Delsarte–Yudin bounds for 33 particles on the sphere S² with the exponential repulsion exp(−3r)

N = 33 classical particles lie on the unit sphere in ℝ³, and r is the chord between two. The energy E sums exp(−3r) over all 528 pairs, and E₀ is its minimum.

Bounds are rounded outwards (lower ones down, upper ones up). Gaps come from the printed bounds, and shares of the gap are rounded so that they add up.

Write exp(−3r) as f(t), with t = x·y = 1 − r²/2. The zonal polynomials of S² are P₁ = t, P₂ = (3t² − 1)/2, P₃ = (5t³ − 3t)/2, P₄ = (35t⁴ − 30t² + 3)/8, P₅ = (63t⁵ − 70t³ + 15t)/8, P₆ = (231t⁶ − 315t⁴ + 105t² − 5)/16, … By the addition theorem, each structure factor S_k = 1 + (2/33) Σ_pairs P_k(t) is a sum of squares. For h = Σ c_k P_k,
E = 544.5 c₀ − 16.5 h(1) + Σ_pairs (f − h) + 16.5 Σ_(k≥1) c_k S_k,
so E₀ ≥ 544.5 c₀ − 16.5 h(1) if h ≤ f and c₁, c₂, … ≥ 0.

Where should h touch f? The uniform moments are ⟨t^j⟩ = 0, 1/3, 0, 1/5, 0, 1/7, 0, 1/9, 0, … If S₁ to S_m vanished, a particle's 32 partners would have Σ t^j = 33⟨t^j⟩ − 1 = −1, 10, −1, 28/5, −1, 26/7, −1, 8/3, −1, … up to j = m. Rule m, the Gauss or Radau quadrature for these sums, puts w partners at each root t of a polynomial. As f's derivatives are nonnegative, its Hermite interpolant there is an h ≤ f. Each has c_k ≥ 0, and proves E₀ ≥ 16.5 Σ w f. The last column is the rule's own 1 + Σ w P_(m+1)(t), which no real configuration can make negative. All entries are calculated from the unrounded t and w.
m | polynomial | t (w) | f(t) | lower bound | S_(m+1)
1 | 32t + 1 | −1/32 (32) | 0.01345 | 7.1 | −15
2 | (t + 1)(31t − 9) | −1 (7.98), 9/31 (24.03) | 0.002479, 0.02804 | 11.44 | −16
3 | 29t² + 2t − 9 | −0.593 (15.91), 0.524 (16.09) | 0.004728, 0.05350 | 15.44 | −11
4 | (t + 1)(45t² − 14t − 9) | −1 (3.52), −0.318 (16.26), 0.629 (12.22) | 0.002479, 0.007669, 0.07547 | 17.42 | −11
5 | 40t³ + 5t² − 22t − 1 | −0.785 (8.74), −0.045 (14.04), 0.705 (9.21) | 0.003453, 0.01307, 0.09990 | 18.71 | −7.7
6 | (t + 1)(245t³ − 65t² − 105t + 13) | −1 (1.95), −0.599 (10.26), 0.119 (12.22), 0.745 (7.57) | 0.002479, 0.004681, 0.01864, 0.1174 | 19.287 | −7.2
7 | 595t⁴ + 140t³ − 450t² − 60t + 39 | −0.871 (5.32), −0.387 (10.03), 0.252 (10.26), 0.772 (6.4) | 0.003016, 0.006758, 0.02548, 0.1316 | 19.587 | −4.5
8 | (t + 1)(273t⁴ − 28t³ − 182t² + 12t + 13) | −1 (1.17), −0.751 (6.58), −0.252 (9.39), 0.322 (9), 0.783 (5.85) | 0.002479, 0.003647, 0.008683, 0.03039, 0.1386 | 19.6848 | −2.3
9 | 168t⁵ + 105t⁴ − 140t³ − 70t² + 20t + 5 | −0.932 (2.89), −0.646 (6.42), −0.181 (8.6), 0.348 (8.4), 0.786 (5.69) | 0.002748, 0.004325, 0.009947, 0.03249, 0.1406 | 19.7053 | 3.3
At m = 10, the rule has a root outside (−1, 1). Rule 9 has S₁₁ = 8.6, S₁₂ = −2.4, S₁₃ = −2.0, S₁₄ = 1.5, S₁₅ = −0.38.

For an explicit h of degree 5, round the nodes to −0.8, −0.8, 0, 0, 0.7, 0.7 (doubled where h is tangent). Calculated unrounded and shown to 5 decimals, f's divided differences are
order 0: 0.00337, 0.00337, 0.01437, 0.01437, 0.0979, 0.0979
order 1: 0.00533, 0.01375, 0.03048, 0.11933, 0.37917
order 2: 0.01052, 0.02092, 0.12693, 0.3712
order 3: 0.013, 0.07067, 0.34896
order 4: 0.03845, 0.18553
order 5: 0.09805
h = 0.00337 + 0.00533(t + 0.8) + 0.01052(t + 0.8)² + 0.013(t + 0.8)²t + 0.03845(t + 0.8)²t² + 0.09805(t + 0.8)²t²(t − 0.7)
= 0.01437 + 0.03048t + 0.012t² + 0.02745t³ + 0.12669t⁴ + 0.09805t⁵
= 0.04371 + 0.08898 P₁ + 0.0804 P₂ + 0.05456 P₃ + 0.02896 P₄ + 0.01245 P₅.
Here f − h = (t + 0.8)²t²(t − 0.7)² f⁽⁶⁾(ξ)/720 ≥ 0, h(1) = 0.3091 and E₀ ≥ 18.6.

Rule 9 violates S₁₂ ≥ 0. Linear programs go further, with h ≤ f proved in interval arithmetic.
degree | k > 9 held at S_k ≈ 0 | nearest shells t (w) with w ≥ 0.01, uncertified | lower bound | next S_k ≤ −0.002 (k ≤ 28) | seconds
12 | 12 | −0.172 (8.41), 0.35 (8.34), 0.786 (5.68) | 19.7063 | S₁₃ = −4.4 | 0.06
13 | 12, 13 | −0.114 (6.59), 0.357 (8.07), 0.787 (5.65) | 19.7088 | S₁₄ = −3.5 | 0.06
14 | 12, 13, 14 | 0.009 (3.72), 0.368 (7.57), 0.787 (5.62) | 19.7111 | S₁₅ = −3.5 | 0.07
15 | 12, 13, 14, 15 | 0.153 (3.35), 0.389 (6.41), 0.788 (5.58) | 19.7134 | S₁₆ = −2.4 | 0.08
28 | 12, 13, 14, 15, 16, 17, 20, 23, 24, 25, 26 | 0.249 (4.74), 0.421 (4.38), 0.789 (5.54) | 19.7151 | – | 0.1

The best of 1000 numerical descents has, numerically, the point group Cs and 20 kinds of site, with t from −1 to 0.833. Its verified energy gives 19.7151 ≤ E₀ ≤ 19.7512. Random positions average 28.824, so the correlation energy (the amount that the upper bound saves) is 9.073. Relative to the correlation energy, the gap is 139% at degree 1, 92% at 2, 48% at 3, 26% at 4, 11% at 5, 5.1% at 6, 1.8% at 7, 0.73% at 8, 0.51% at 9, 0.49% at 12, 0.47% at 13, 0.44% at 14, 0.42% at 15 and 0.40% at 28.

Of the remaining gap of 0.0361, Σ (f − h) supplies 40.3% (all shares are uncertified, and from unrounded values). Here the trial's pairs are assigned to the relaxed optimum's nearest shell in t, for the first 7 of 11:
r | partners, relaxed | partners, trial | share of gap
0.650 | 5.54 | 5.7 | 38.1%
1.076 | 4.38 | 4.12 | 1.8%
1.225 | 4.74 | 5.21 | 0.3%
1.525 | 6.00 | 4.85 | 0.1%
1.660 | 3.32 | 4 | under 0.1%
1.755 | 0.43 | 1.21 | under 0.1%
1.837 | 4.04 | 2.24 | under 0.1%
The S_k supply 59.7%, with 21.8% from those that the next table leaves out. Forbidding P_k at degree 28 adds the last column to the relative gap. A 0 means zero within the solvers' tolerance.
k | c_k | relaxed S_k | trial S_k | share of gap | loss
1 | 0.102 | 0 | 1.7×10⁻⁸ | under 0.1% | 193%
2 | 0.0991 | 0 | 9.3×10⁻⁵ | 0.4% | 125%
5 | 0.0305 | 0 | 0.0062 | 8.7% | 20%
7 | 0.00795 | 0 | 0.015 | 5.3% | 3.8%
8 | 0.00304 | 0 | 0.024 | 3.3% | 1.2%
9 | 0.000740 | 0 | 0.33 | 11.3% | 0.19%
10 | 0 | 5.0 | 5.7 | 0% | 0
11 | 0 | 4.1 | 1.6 | 0% | 0
12 | 0.000195 | 0 | 0.99 | 8.9% | 0.051%

No slack term can exceed the gap, so a ground state has every r ≥ 0.36 (by interval bounds on the last f − h; the trial's least is 0.578) and S₁ ≤ 0.0361/(16.5c₁) ≤ 0.022, or |Σx| ≤ 0.86.